H beside a point charge of −2 at a separation of 10: a two-sided bound from Temple's inequality, and the terms that raise the lower bound

An electron moves around two fixed point charges on the z axis: A, of charge 1, at z = −5, and B, of charge −2, at z = 5. Its distances are a from A and b from B. E is the ground-state energy. In atomic units, without the constant Coulomb energy between A and B,
  H = −∇²/2 + V, with V = 2/b − 1/a.
The task is to bound E from both sides, without a basis set. Proved bounds are rounded outwards at each step, starting from unrounded values. The window and the final percentages come from the printed energies, and a number after “at most” is rounded up.

The configurations are |a − b| ≤ 10 ≤ a + b. Let c = (a² + b² − 100)/(2ab), the cosine of the angle between the directions to A and B. The lowest state is unique and has no nodes, so it is a function of a and b. With Δ = ∇²,
  |∇a|² = 1, |∇b|² = 1, ∇a·∇b = c, Δa = 2/a, Δb = 2/b.

Let E₁ be the next level among states of this form, or the start of their continuum if there is none. On these states (H − E)(H − E₁) ≥ 0, as no level lies between. For a trial state with mean ⟨H⟩ < E₁ and variance σ² = ⟨H²⟩ − ⟨H⟩², that gives
  ⟨H⟩ − σ²/(E₁ − ⟨H⟩) ≤ E ≤ ⟨H⟩ (Temple's inequality).
E₁ may be replaced by a proved lower bound that is still above ⟨H⟩, but not by a variational estimate, which is too high. So first bound E₁ from below.

Leaving out the nonnegative term 2/b can only lower each level. What is left is K = −∇²/2 − 1/a. This is hydrogen-like, with levels −1/(2n²), and among all states with this angular momentum about the axis there is one with n = 1 below those with n = 2. This proves E₁ ≥ −0.125.

So use E₁ ≥ −0.125. Now take ψ = P exp(−S). For any function g,
  H(g exp(−S)) = (Wg + ∇S·∇g − Δg/2) exp(−S), with W = V + ΔS/2 − |∇S|²/2.
The variance is the mean square of Hψ/ψ − ⟨H⟩, the deviation of the local energy. Each round shows how much of it lies in a few regions, but chooses its term by scanning a fixed list of 18 terms for P and 3 for S. A constant in a denominator is tried at two values, and the better is used. Terms are ranked by the lower bound that they give. The best term, one of the next four, the one with the lowest ⟨H⟩ and a few drawn at random are shortlisted and optimized more thoroughly, and the best of them is kept. A large variational calculation, which is no part of the proof, is done first to set the regions and the constants, to measure gains and to judge when to stop.
The tables below are only computed. Those of the shortlists use unrounded values, and leave out near-ties with the best. For each state that is kept, P is optimized again after S is rounded, and ⟨H⟩ and σ² are enclosed by quadrature with rigorous error bounds.

Start with S = a − 0.027b and P = 1. The local energy is
  W = 1.973/b − 0.5003645 + 0.027c,
so its mean and variance follow from those of its terms, which are shown rounded:
  term | mean | covariances with the terms so far
  1/b | 0.0994625 | 0.00010206
  c | 0.126463 | −0.0048954, 0.32531
Then ⟨H⟩ ≈ −0.3007105 and σ² ≤ 1.13×10⁻⁴. Temple's correction is at most 1.13×10⁻⁴/0.175 ≤ 6.46×10⁻⁴, which proves −0.301357 ≤ E ≤ −0.300710.

Round 1. Of four regions, which may overlap, those with the most variance are:
  region | probability | share of σ² | mean deviation there
  a < 0.5 | 8% | 10% | −0.002
  a > 3 | 6% | 48% | 0.001
  c < −0.8 | 7% | 27% | 0.002
With S = αa + βb, some shortlisted terms for P have these values of ∇S·∇g − Δg/2:
  g = b(a − b)²: −a²/b + 6a + 2b²/a − 9b − 2ac + 4bc + 2αab − 2αb² + βa² − 4βab + 3βb² + αa²c − 4αabc + 3αb²c + 2βabc − 2βb²c
  g = ab: −a/b − b/a − c + αb + βa + αac + βbc
With all the parameters optimized again for each shortlisted term:
  term | its coefficient | ⟨H⟩ | σ² | lower bound
  b(a − b)² in P | −0.00013 | −0.3008140 | 4.59×10⁻⁵ | −0.301075
  (a − b)/(a + b) in P | −2.0 | −0.3008386 | 3.44×10⁻⁵ | −0.301034
  (a − b)⁴ in S | 0.0000065 | −0.3008033 | 5.10×10⁻⁵ | −0.301094
  ab in P | 0.0083 | −0.3008492 | 2.51×10⁻⁵ | −0.300992
Keep ab in P. Rounded, S = 1.08a − 0.022b and P = 1 + 0.0082ab.
Then ⟨H⟩ ≈ −0.3008519 and σ² ≤ 2.47×10⁻⁵. Temple's correction is at most 2.47×10⁻⁵/0.175 ≤ 1.42×10⁻⁴, which proves −0.300994 ≤ E ≤ −0.300851.

Round 2. Of four regions, which may overlap, those with the most variance are:
  region | probability | share of σ² | mean deviation there
  a < 0.5 | 8% | 9% | 0.0012
  a > 3 | 6% | 55% | −0.006
  c < −0.8 | 7% | 14% | 0.0014
With S = αa + βb, some shortlisted terms for P have these values of ∇S·∇g − Δg/2:
  g = b: −1/b + β + αc
  g = a: −1/a + α + βc
  g = (a − b)³: −3(a − b)²/a + 3(a − b)²/b + 6(a − b)(c − 1) + 3α(1 − c)(a − b)² + 3β(a − b)²(c − 1)
With all the parameters optimized again for each shortlisted term:
  term | its coefficient | ⟨H⟩ | σ² | lower bound
  b in P | −0.040 | −0.30088690 | 7.50×10⁻⁶ | −0.3009295
  (a − b)² in S | 0.0014 | −0.30086109 | 1.84×10⁻⁵ | −0.3009656
  a in P | −0.13 | −0.30089146 | 2.67×10⁻⁶ | −0.3009067
  (a − b)³ in P | 0.000029 | −0.30085356 | 2.32×10⁻⁵ | −0.3009853
Keep a in P. Rounded, S = 0.956a − 0.0206b and P = 1 + 0.0088ab − 0.132a.
Then ⟨H⟩ ≈ −0.30089168 and σ² ≤ 2.69×10⁻⁶. Temple's correction is at most 2.69×10⁻⁶/0.175 ≤ 1.54×10⁻⁵, which proves −0.3009071 ≤ E ≤ −0.3008916.

Round 3. Of four regions, which may overlap, those with the most variance are:
  region | probability | share of σ² | mean deviation there
  a < 0.5 | 8% | 5% | 0.0008
  a > 3 | 6% | 61% | 0.0022
  c < −0.8 | 7% | 14% | 0.0012
With S = αa + βb, some shortlisted terms for P have these values of ∇S·∇g − Δg/2:
  g = (a + b)³: −3(a + b)²/a − 3(a + b)²/b − 6(1 + c)(a + b) + 3α(1 + c)(a + b)² + 3β(1 + c)(a + b)²
  g = (a − b)²: −2(a − b)/a + 2(a − b)/b + 2(c − 1) + 2α(1 − c)(a − b) + 2β(a − b)(c − 1)
  g = (a − b)⁴: −4(a − b)³/a + 4(a − b)³/b + 12(a − b)²(c − 1) + 4α(1 − c)(a − b)³ + 4β(a − b)³(c − 1)
  g = 1/(20 + b)²: 2/(b(20 + b)³) − 2β/(20 + b)³ − 2αc/(20 + b)³ − 3/(20 + b)⁴
With all the parameters optimized again for each shortlisted term:
  term | its coefficient | ⟨H⟩ | σ² | lower bound
  (a + b)³ in P | −0.000026 | −0.300896062 | 3.69×10⁻⁷ | −0.30089816
  (a − b)² in P | −0.00083 | −0.300894469 | 1.21×10⁻⁶ | −0.30090137
  (a − b)/(a + b) in P | −0.34 | −0.300894969 | 1.21×10⁻⁶ | −0.30090187
  (a − b)⁴ in P | −0.0000013 | −0.300893564 | 1.69×10⁻⁶ | −0.30090315
  1/(20 + b)² in P | −150 | −0.300894836 | 8.62×10⁻⁷ | −0.30089973
Keep (a + b)³ in P. Rounded, S = 0.984a − 0.028b and P = 1 + 0.01143ab − 0.1215a − 0.0000265(a + b)³.
Then ⟨H⟩ ≈ −0.300896093 and σ² ≤ 3.66×10⁻⁷. Temple's correction is at most 3.66×10⁻⁷/0.175 ≤ 2.10×10⁻⁶, which proves −0.30089820 ≤ E ≤ −0.30089609.
In one more round, the computed lower bound comes within the search's tolerance of the large calculation's E, and the search stops without proving it.

The window is 2.1×10⁻⁶ wide, at most 7.1×10⁻⁶ of the binding energy below the continuum at 0. The large variational calculation gives E ≈ −0.30089640 (computed), and E₁ ≤ 0, as the continuum starts there. So 85% of the window lies below E, and a better bound on E₁ could cut Temple's correction by at most 42%.